Quantum free energy of a crystal with the L1₂ structure at T = 1/4

An infinite crystal has lattice vectors (2, 0, 0), (0, 2, 0) and (0, 0, 2), with A of mass 1 at (0, 0, 0) and B of mass 4 at (0, 1, 1), (1, 0, 1), (1, 1, 0). Each pair along a unit vector n has energy ½κ(n·(u − u′))² in its displacements, with κ = 6 at distance √2 and κ = 1 at distance 2. With ħ and Boltzmann's constant 1, bound W, the excess of the quantum over the classical free energy per mode.

Bounds are rounded outwards (lower ones down, upper ones up), and the gaps between them come from the printed numbers.

W is the mean of g = T ln(sinh y/y), y = 2√x, over the eigenvalues x = ω² of D, the matrix of force constants with each row divided by the mass of its site. As a sum of T ln(1 + x/ν²) over Matsubara frequencies ν, g(x) has derivatives of alternating sign. Since (a − b)² ≤ 2a² + 2b² for each spring, x is at most twice the highest ω² of one atom with the rest clamped, so x ≤ 52.

Site A has twelve springs of 6 to mass 4 and six springs of 1 to mass 1, so its own block of D has eigenvalues 26, 26, 26 and it adds to tr D² 3×26² + 12×9 + 6×1 = 2142.
Each of the three sites B has eight springs of 6 to mass 4, four springs of 6 to mass 1 and six springs of 1 to mass 4, so its own block of D has eigenvalues 13/2, 13/2, 13/2 and it adds to tr D² 3×(13/2)² + 8×9/4 + 4×9 + 6×1/16 = 1449/8.

For k = 0, 1, …, the moments mₖ = ⟨xᵏ⟩ begin 1, 91/8, 7161/32, 360191/64, 78353081/512, then about 4.26335×10⁶. The means of (52 − x)xᵏ begin 325/8, 11767/32, 384553/64, 71486375/512, then about 3.69439×10⁶. These means, and the rules and series below, use the unrounded moments.

A Gauss, Radau or Lobatto rule replaces the spectrum by a few weighted nodes with the same moments up to order K, fixing none, one or both ends of x's range as nodes. The others are the roots of a polynomial that is orthogonal under the weight which vanishes at those ends. The rule integrates a Hermite interpolant of g, whose remainder has one sign, so rules with a node at 0 give lower bounds and the others upper bounds.
K = 1: Lobatto gives (25/32) g(0) + (7/32) g(52), so W ≥ 0.604.
   Gauss gives g(91/8), so W ≤ 1.036.
K = 2: Radau gives (863/2046) g(0) + 0.5782 g(1023/52), so W ≥ 0.866.
   Radau gives 0.9459 g(9.052) + 0.05410 g(52) ≈ 0.835 + 0.150, so W ≤ 0.985.
K = 3: Lobatto gives 0.3485 g(0) + 0.6311 g(16.34) + 0.02044 g(52) ≈ 0 + 0.8364 + 0.0565, so W ≥ 0.892.
   Gauss, from the roots of 96656x² − 3156452x + 14274841, gives 0.7271 g(5.423) + 0.2729 g(27.23) ≈ 0.441 + 0.505, so W ≤ 0.946.
K = 4: Radau, from the roots of x² − 34.52709x + 184.4862, gives 0.08414 g(0) + 0.66609 g(6.6079) + 0.2498 g(27.92) ≈ 0 + 0.4680 + 0.4694, so W ≥ 0.9374.
   Radau, from the roots of x² − 31.801x + 139.95, gives 0.7150 g(5.276) + 0.28335 g(26.525) + 0.001670 g(52) ≈ 0.4247 + 0.5154 + 0.0046, so W ≤ 0.9447.

Gaps are relative to the last row's midpoint, W ≈ 0.941, and some odd K are skipped.
K | W ≥ | W ≤ | gap/W
5 | 0.9384 | 0.9421 | 0.39%
6 | 0.9401 | 0.9418 | 0.18%
7 | 0.94045 | 0.94138 | 0.099%
8 | 0.94104 | 0.94134 | 0.032%
10 | 0.941142 | 0.941210 | 0.0072%
12 | 0.941173 | 0.941193 | 0.0021%
These rules and 12 exact moments took 2 s. The Wigner–Kirkwood series begins with about 1.896 − 4.973 + 31.76 − 259.1 ≈ −230.4, with growing terms. Over a range of T, K = 8 gives:
T | W ≥ | W ≤
1 | 0.417076 | 0.417077
1/2 | 0.674722 | 0.674730
1/4 | 0.94104 | 0.94134
1/8 | 1.1571 | 1.1586
1/16 | 1.3076 | 1.3106

Doubling the mass of every A changes the moments to 1, 65/8, 2805/32, 71983/64, 8133737/512, …, and K = 12 then gives 0.779223 ≤ W′ ≤ 0.779227. The reduced isotopic partition-function ratio r per A has ln r = 12(W − W′)/T, so 7.7734 ≤ ln r ≤ 7.7746, where Bigeleisen and Mayer's first-order formula gives 26.0.